Nine impenetrable particles of unequal masses

Point particles of masses 2, 1, 2, 6, 2, 3, 6, 2 and 6 keep that order in a hard box of length 1. H = −Σ(1/mᵢ)∂ᵢ², and ψ vanishes at every contact, so this is a billiard in a 9-simplex. Bound its ground energy E, in units of π².

Bounds are rounded outwards (lower ones down, upper ones up). Percentages come from the printed bounds.

Equal masses m are free fermions with E = 285/m, and adding mass lowers E, so 95/2 ≤ E ≤ 285.

Let s₀, …, s₉ be the gaps. Their product φ is positive, and its local energy Hφ/φ, whose minimum is a lower bound (Barta), is 1/(s₀s₁) + 2/(s₁s₂) + 1/(s₂s₃) + 1/(3s₃s₄) + 1/(s₄s₅) + 2/(3s₅s₆) + 1/(3s₆s₇) + 1/(s₇s₈) + 1/(3s₈s₉). Apply AM–GM with the weights (8, 8, 7, 3, 7, 5, 3, 7, 5)/53. The resulting monomial is least at s = (8, 16, 15, 10, 10, 12, 8, 10, 12, 5)/106, so π²E ≥ 8×53³/(5⁵·8²⁴·10³⁰·12²⁴·14²¹·15²⁰·16²⁴·18⁶·30⁵)^(1/53), or E ≥ 67.19.

Dropping the kinetic energy of every (k + 1)-th particle turns it into a wall that may stand anywhere. A block between walls costs e/length², and by Hölder the blocks together cost at least (Σ∛e)³. Unequal blocks are triangles and tetrahedra, certified by finite elements. Their e and all cube roots are rounded down.

k | frozen particles | blocks' masses and e | cost
1 | 1, 3, 5, 7, 9 | (1) 1; (6) 1/6; (3) 1/3; (2) 1/2 | (1 + 0.550 + 0.693 + 0.793)³ ≥ 27.98
1 | 2, 4, 6, 8 | (2) 1/2; (2) 1/2; (2) 1/2; (6) 1/6; (6) 1/6 | (0.793 + 0.793 + 0.793 + 0.550 + 0.550)³ ≥ 42.10
2 | 1, 4, 7 | (1, 2) 3.643; (2, 3) 2.062; (2, 6) 1.555 | (1.538 + 1.272 + 1.158)³ ≥ 62.47
2 | 2, 5, 8 | (2) 1/2; (2, 6) 1.555; (3, 6) 1.214; (6) 1/6 | (0.793 + 1.158 + 1.066 + 0.550)³ ≥ 45.38
2 | 3, 6, 9 | (2, 1) 3.643; (6, 2) 1.555; (6, 2) 1.555 | (1.538 + 1.158 + 1.158)³ ≥ 57.24
3 | 1, 5, 9 | (1, 2, 6) 6.832; (3, 6, 2) 4.622 | (1.897 + 1.665)³ ≥ 45.19
3 | 2, 6 | (2) 1/2; (2, 6, 2) 5.418; (6, 2, 6) 3.514 | (0.793 + 1.756 + 1.520)³ ≥ 67.36
3 | 3, 7 | (2, 1) 3.643; (6, 2, 3) 4.358; (2, 6) 1.555 | (1.538 + 1.633 + 1.158)³ ≥ 81.12
3 | 4, 8 | (2, 1, 2) 8.892; (2, 3, 6) 4.415; (6) 1/6 | (2.071 + 1.640 + 0.550)³ ≥ 77.36

Each particle moves in k of its k + 1 rows, so E ≥ 27.98 + 42.10 ≥ 70.08, E ≥ (62.47 + 45.38 + 57.24)/2 ≥ 82.54 and E ≥ (45.19 + 67.36 + 81.12 + 77.36)/3 ≥ 90.34. From above, try Πsᵃ, with a power a for each gap.

gap | adjacent Σ1/m | a | Σ(1/m)/(2a − 1) | mean s
s₀ | 1/2 | 5/4 | 1/3 | 3.5/40 = 0.088
s₁ | 1/2 + 1 = 3/2 | 2 | 1/2 | 5/40 = 0.125
s₂ | 1 + 1/2 = 3/2 | 2 | 1/2 | 5/40 = 0.125
s₃ | 1/2 + 1/6 = 2/3 | 3/2 | 1/3 | 4/40 = 0.100
s₄ | 1/6 + 1/2 = 2/3 | 3/2 | 1/3 | 4/40 = 0.100
s₅ | 1/2 + 1/3 = 5/6 | 3/2 | 5/12 | 4/40 = 0.100
s₆ | 1/3 + 1/6 = 1/2 | 5/4 | 1/3 | 3.5/40 = 0.088
s₇ | 1/6 + 1/2 = 2/3 | 3/2 | 1/3 | 4/40 = 0.100
s₈ | 1/2 + 1/6 = 2/3 | 3/2 | 1/3 | 4/40 = 0.100
s₉ | 1/6 | 1 | 1/6 | 3/40 = 0.075

With Σ(2a + 1) = 40 and the fourth column's sum, Dirichlet's integral gives π²E ≤ 39×38×(43/12)/4. A polynomial factor improves on it:

degree | terms | E ≤ | excess over 90.34 | time
0 | 1 | 134.6 | 49% | 5 ms
1 | 10 | 133.1 | 47% | 5 ms
2 | 55 | 123.1 | 36% | 9 ms
3 | 220 | 120.3 | 33% | 70 ms

So 90.34 ≤ E ≤ 120.3, where the lower bound is that of k = 3. The last trial state has the mean gaps (0.089, 0.130, 0.130, 0.100, 0.099, 0.105, 0.089, 0.097, 0.097, 0.064).